Three quarks of masses 2, 3 and 8 with a Coulomb strength of 0.6

In the 3D continuum (ħ = 1), with no exchange symmetry imposed, H = p₁²/4 + p₂²/6 + p₃²/16 + Σ (rᵢⱼ − 0.6/rᵢⱼ). Bound the lowest energy E at zero total momentum.

Final and intermediate bounds are rounded outwards (lower ones down, upper ones up), with their coefficients rounded in the safe direction. Gaps come from the printed numbers.

1. Sharing the kinetic energy. Each of these momenta is conjugate to its pair's separation, and is squared using p₁ + p₂ + p₃ = 0:
k₁₂ = 0.6p₁ − 0.4p₂, k₁₂² = 0.6p₁² + 0.4p₂² − 0.24p₃²
k₁₃ = 0.7p₁ − 0.3p₃, k₁₃² = 0.7p₁² − 0.21p₂² + 0.3p₃²
k₂₃ = 2p₂/3 − p₃/3, k₂₃² = −2p₁²/9 + 2p₂²/3 + p₃²/3
The kinetic energy is at least 0.238k₁₂² + 0.207k₁₃² + 0.172k₂₃², term by term:
p₁²: 0.6·0.238 + 0.7·0.207 − (2/9)·0.172 ≤ 1/4
p₂²: 0.4·0.238 − 0.21·0.207 + (2/3)·0.172 ≤ 1/6
p₃²: −0.24·0.238 + 0.3·0.207 + (1/3)·0.172 ≤ 1/16

2. The pairs. H is at least the sum of three pair Hamiltonians, each its ak² plus its potential. If φu > 0 and Q = r(h − ε)(φu)/φ ≥ 0, then h ≥ ε, by Barta's inequality. The polynomial u is the series solution of Q = 0, cut off and rounded down.
As 0.238 ≥ 1/4.21, pair 12 is at least h/4.21, with h = −∇² − 2.526/r + 4.21r.
ε = 1.80, φ = exp(−3.2r): Q = −ru″ − (2 − 6.4r)u′ + (3.874 − 12.04r + 4.21r²)u.
Then u = 1 + 1.937r + 1.310r² gives Q ≥ 0.000738r + 2.7314r² − 7.6177r³ + 5.5151r⁴ ≥ 0, as 7.6177² ≤ 4·2.7314·5.5151.
As 0.207 ≥ 1/4.84, pair 13 is at least h/4.84, with h = −∇² − 2.904/r + 4.84r.
ε = 1.44, φ = exp(−3.4r): Q = −ru″ − (2 − 6.8r)u′ + (3.896 − 13r + 4.84r²)u.
Then u = 1 + 1.94r + 1.29r² gives Q ≥ 0.016 + 0.01024r + 2.189r² − 7.381r³ + 6.243r⁴ ≥ 0, as 7.381² ≤ 4·2.189·6.243.
As 0.172 ≥ 1/5.82, pair 23 is at least h/5.82, with h = −∇² − 3.492/r + 5.82r.
ε = 0.73, φ = exp(−3.8r): Q = −ru″ − (2 − 7.6r)u′ + (4.108 − 15.17r + 5.82r²)u.
Then u = 1 + 2.054r + 1.479r² gives Q ≥ 0.004232r + 3.2173r² − 10.483r³ + 8.6077r⁴ ≥ 0, as 10.483² ≤ 4·3.2173·8.6077.
So E ≥ 1.80/4.21 + 1.44/4.84 + 0.73/5.82 ≥ 0.850.

3. A Gaussian. Take ψ = exp(−(3r₁₂² + 5r₁₃² + 7r₂₃²)/2), and read its coefficients as conductances, with Laplacian
L = [8, −3, −5; −3, 10, −7; −5, −7, 12].
With node 3 grounded, its inverse is [10, 3; 3, 8]/71.
The resistances Rᵢⱼ are 12 (12), 10 (13) and 8 (23), over 71. Each component of rᵢⱼ has the variance Rᵢⱼ/2, so ⟨r⟩ = 2√(R/π) and ⟨1/r⟩ = 2/√(πR), while ⟨pᵢ²⟩ = 3Lᵢᵢ/2. The kinetic energy is (3/4)(8/2 + 10/3 + 12/8) = 53/8, Σ⟨1/r⟩ = 2√(71/π)·(1/√12 + 1/√10 + 1/√8) ≥ 9.1128, and Σ⟨r⟩ = 2(√12 + √10 + √8)/√(71π) ≤ 1.2662.

4. The upper bound. Stretching that state by t gives ⟨H⟩ ≤ 53/(8t²) + 1.2662t − 5.4676/t. At t = 1.55, E ≤ 1.193.

Result: 0.850 ≤ E ≤ 1.193. The gap is 12.4% of the trial state's kinetic energy, (53/8)/1.55² ≈ 2.76. Exact pair levels, which guided each ε, would give 0.956, and a basis of Gaussians gives 1.034 (both uncertified).

Second case. With no exchange symmetry imposed, H = p₁²/4 + p₂²/6 + p₃²/16 + Σ (rᵢⱼ − 1/rᵢⱼ).

1. Sharing the kinetic energy.
k₁₂ = 0.6p₁ − 0.4p₂, k₁₂² = 0.6p₁² + 0.4p₂² − 0.24p₃²
k₁₃ = 0.72p₁ − 0.28p₃, k₁₃² = 0.72p₁² − 0.2016p₂² + 0.28p₃²
k₂₃ = 2p₂/3 − p₃/3, k₂₃² = −2p₁²/9 + 2p₂²/3 + p₃²/3
The kinetic energy is at least 0.229k₁₂² + 0.21k₁₃² + 0.175k₂₃², term by term:
p₁²: 0.6·0.229 + 0.72·0.21 − (2/9)·0.175 ≤ 1/4
p₂²: 0.4·0.229 − 0.2016·0.21 + (2/3)·0.175 ≤ 1/6
p₃²: −0.24·0.229 + 0.28·0.21 + (1/3)·0.175 ≤ 1/16

2. The pairs.
As 0.229 ≥ 1/4.37, pair 12 is at least h/4.37, with h = −∇² − 4.37/r + 4.37r.
ε = −2.24, φ = exp(−3.8r): Q = −ru″ − (2 − 7.6r)u′ + (3.23 − 12.2r + 4.37r²)u.
Then u = 1 + 1.615r + 0.8817r² gives Q ≥ 0.00025r + 0.91673r² − 3.6992r³ + 3.8530r⁴ ≥ 0, as 3.6992² ≤ 4·0.91673·3.8530.
As 0.21 ≥ 1/4.77, pair 13 is at least h/4.77, with h = −∇² − 4.77/r + 4.77r.
ε = −3.10, φ = exp(−4.1r): Q = −ru″ − (2 − 8.2r)u′ + (3.43 − 13.71r + 4.77r²)u.
Then u = 1 + 1.715r + 1.039r² gives Q ≥ 0.00145r + 1.8607r² − 6.0642r³ + 4.9560r⁴ ≥ 0, as 6.0642² ≤ 4·1.8607·4.9560.
As 0.175 ≥ 1/5.72, pair 23 is at least h/5.72, with h = −∇² − 5.72/r + 5.72r.
ε = −5.52, φ = exp(−4.5r): Q = −ru″ − (2 − 9r)u′ + (3.28 − 14.73r + 5.72r²)u.
Then u = 1 + 1.64r + 0.901r² gives Q ≥ 0.0032r + 0.7360r² − 3.891r³ + 5.153r⁴ ≥ 0, as 3.891² ≤ 4·0.7360·5.153.
So E ≥ −2.24/4.37 − 3.10/4.77 − 5.52/5.72 ≥ −2.128.

3. A Gaussian. As in the last case.

4. The upper bound. Stretching that state by t gives ⟨H⟩ ≤ 53/(8t²) + 1.2662t − 9.1128/t. At t = 1.2, E ≤ −1.473.

Result: −2.128 ≤ E ≤ −1.473. The gap is 14.2% of the trial state's kinetic energy, (53/8)/1.2² ≈ 4.60. Exact pair levels would give −2.072, and a basis of Gaussians gives −1.878 (both uncertified).